Ising model on the honeycomb lattice, with J₁, J₂ and J₃

The infinite honeycomb lattice consists of the integer points (x, y) with x − y not divisible by 3, with metric R² = x² + xy + y². Each site has a spin σ = ±1, and H = Σ J σᵢσⱼ, counting each pair once, with couplings labelled by symmetry class.

class | R² | example | pairs per site
1 | 1 | (1,0) to (0,1) | 3/2
2 | 3 | (2,0) to (0,1) | 3
3 | 4 | (−1,0) to (1,0) | 3/2

Bound the ground-state energy per site, E₀, for (J₁, J₂, J₃) = (−4, 2, −1), (3, 2, 1), (−2, 1, 2) and (1, 1, −1).

With spatial averages C = ⟨σᵢσⱼ⟩, the energy per site is E = (3/2)J₁C₁ + 3J₂C₂ + (3/2)J₃C₃. An inequality that holds in every state of a small cluster can be averaged over all the cluster's symmetry images. That makes it a linear constraint on these moments in any configuration, periodic or not. Below, a, b, c, … are the values on a cluster's sites, in order, and brackets give the classes of their pairs. Each step adds a constraint that the last optimum violates, and minimizes E again. The steps were picked from a wider search, with the final certificate known.

For (−4, 2, −1), E = −6C₁ + 6C₂ − (3/2)C₃. Term by term, E ≥ −27/2 at the moments (C₁, C₂, C₃) = (1, −1, 1).
On the triangle a (1,0), b (2,0), c (0,1) [ab, ac in class 1; bc in 2], ⟨(b+c−a)²⟩ = 3 − 4C₁ + 2C₂ ≥ 1, as the sum is odd, so L₁ = 1 − 2C₁ + C₂ ≥ 0. It was −2 at the last optimum; now linear programming gives E ≥ −15/2 at (0, −1, 1).
On the equilateral triangle a (2,0), b (0,1), c (1,2) [all pairs in class 2], (a+b+c)² ≥ 1 gives L₂ = 1 + 3C₂ ≥ 0. It was −2; now E ≥ −11/2 at (1/3, −1/3, 1).
On (−1,0), (1,0), (0,1) [bc in 1; ac in 2; ab in 3], (a−b+c)² ≥ 1 gives L₃ = 1 − C₁ + C₂ − C₃ ≥ 0. It was −2/3; now E ≥ −9/2 at (1/3, −1/3, 1/3).
On a (1,0), b (2,0), c (0,1), d (2,1), e (0,2) [ab, ac, bd, ce in 1; ad, ae, bc, de in 2; be, cd in 3], ⟨(a−b−c+d+e)²⟩ = 5 − 8C₁ + 8C₂ − 4C₃ ≥ 1, so L₄ = 1 − 2C₁ + 2C₂ − C₃ ≥ 0. It was −2/3; now E ≥ −7/2 at (1/3, −1/3, −1/3).
The certificate is E + 7/2 = (3/2)L₁ + (1/2)L₂ + (3/2)L₄, in which no term is negative. From above, a search of periodic cells suggests σ = −1 only where y ≡ 0, 1 mod 4 (8-site cell). Per cell 4 of 12, 16 of 24 and 8 of 12 pairs are antiparallel, which matches the optimum, so E₀ = −7/2.
Relative to the ordering energy (a uniformly random configuration’s energy minus this one’s), 7/2, the gap went 286%, 114%, 57%, 29%, 0, and dropping one constraint reopens it to 29% (L₁), 29% (L₂) or 29% (L₄). For general couplings the multipliers are (6J₃ − 3J₁)/4 on L₁, (J₁ + 4J₂ + 2J₃)/4 on L₂ and −3J₃/2 on L₄. Varying J₃ alone, the proof holds for −2 ≤ J₃ ≤ 0. Below −2 the structure is beaten by σ = −1 only where x + y ≡ 0 mod 2 (4-site cell), with moments (−1/3, −1/3, 1). Above 0 it is beaten by σ = −1 only where x − y ≡ 1, 2 mod 6 (4-site cell), with moments (1/3, −1/3, −1).

For (3, 2, 1), E = (9/2)C₁ + 6C₂ + (3/2)C₃. With L₁ to L₄, E ≥ −8 at (−1, −1/3, −1).
On the sites of L₁, (a+b+c)² ≥ 1 gives L₅ = 1 + 2C₁ + C₂ ≥ 0. It was −4/3; now E ≥ −5 at (−1/3, −1/3, −1).
On the sites of L₃, (a+b+c)² ≥ 1 gives L₆ = 1 + C₁ + C₂ + C₃ ≥ 0. It was −2/3; now E ≥ −4 at (−1/3, −1/3, −1/3).
On the sites of L₄, ⟨(a+b+c+d+e)²⟩ = 5 + 8C₁ + 8C₂ + 4C₃ ≥ 1, so L₇ = 1 + 2C₁ + 2C₂ + C₃ ≥ 0. It was −2/3; now E ≥ −3 at (−1/3, −1/3, 1/3).
The certificate is E + 3 = (3/4)L₂ + (3/4)L₅ + (3/2)L₇. Take σ = −1 only where 4x − y ≡ 1, 2, 4, 11 mod 12 (8-site cell). Per cell 8 of 12, 16 of 24 and 4 of 12 pairs are antiparallel, which matches the optimum, so E₀ = −3.
Relative to the ordering energy, 3, the gap went 167%, 67%, 33%, 0, and dropping one constraint reopens it to 13% (L₂), 17% (L₅) or 33% (L₇). The simpler choice of σ = −1 only where x + y ≡ 0 mod 2 (4-site cell) has moments (−1/3, −1/3, 1), so the certificate's nonzero term is L₇ = 2/3, and it lies (3/2)·(2/3) = 1 above the lower bound.

For (−2, 1, 2), E = −3C₁ + 3C₂ + 3C₃. With L₁ to L₇, E ≥ −5 at (1/3, −1/3, −1).
The certificate is E + 5 = (3/2)L₁ + (1/2)L₂ + 3(1 + C₃). Take σ = −1 only where x − y ≡ 1, 2 mod 6 (4-site cell). Per cell 2 of 6, 8 of 12 and 6 of 6 pairs are antiparallel, which matches the optimum, so E₀ = −5.
Relative to the ordering energy, 5, dropping one constraint reopens the gap to 20% (L₁). Dropping just L₂ costs nothing. For general couplings the multipliers are −3J₁/4 on L₁, (J₁ + 4J₂)/4 on L₂ and 3J₃/2 on (1 + C₃). Varying J₃ alone, the proof holds for J₃ ≥ 0. Below 0 the structure is beaten by σ = −1 only where y ≡ 0, 1 mod 4 (8-site cell), with moments (1/3, −1/3, −1/3).

For (1, 1, −1), E = (3/2)C₁ + 3C₂ − (3/2)C₃. With L₁ to L₇, E ≥ −3 at (−1/3, −1/3, 1).
The certificate is E + 3 = (3/4)L₂ + (3/4)L₅ + (3/2)(1 − C₃). Take σ = −1 only where x + y ≡ 0 mod 2 (4-site cell). Per cell 4 of 6, 8 of 12 and 0 of 6 pairs are antiparallel, which matches the optimum, so E₀ = −3.
Relative to the ordering energy, 3, dropping one constraint reopens the gap to 17% (L₅). Dropping just L₂ costs nothing. As C₁ = −1/3 − (1/6)L₂ + (1/2)L₅, any configuration within ε of E₀ has −1/3 − (2/9)ε ≤ C₁ ≤ −1/3 + (2/3)ε.

The searches whose results were kept took under 0.01 s, with candidate clusters and inequalities already listed.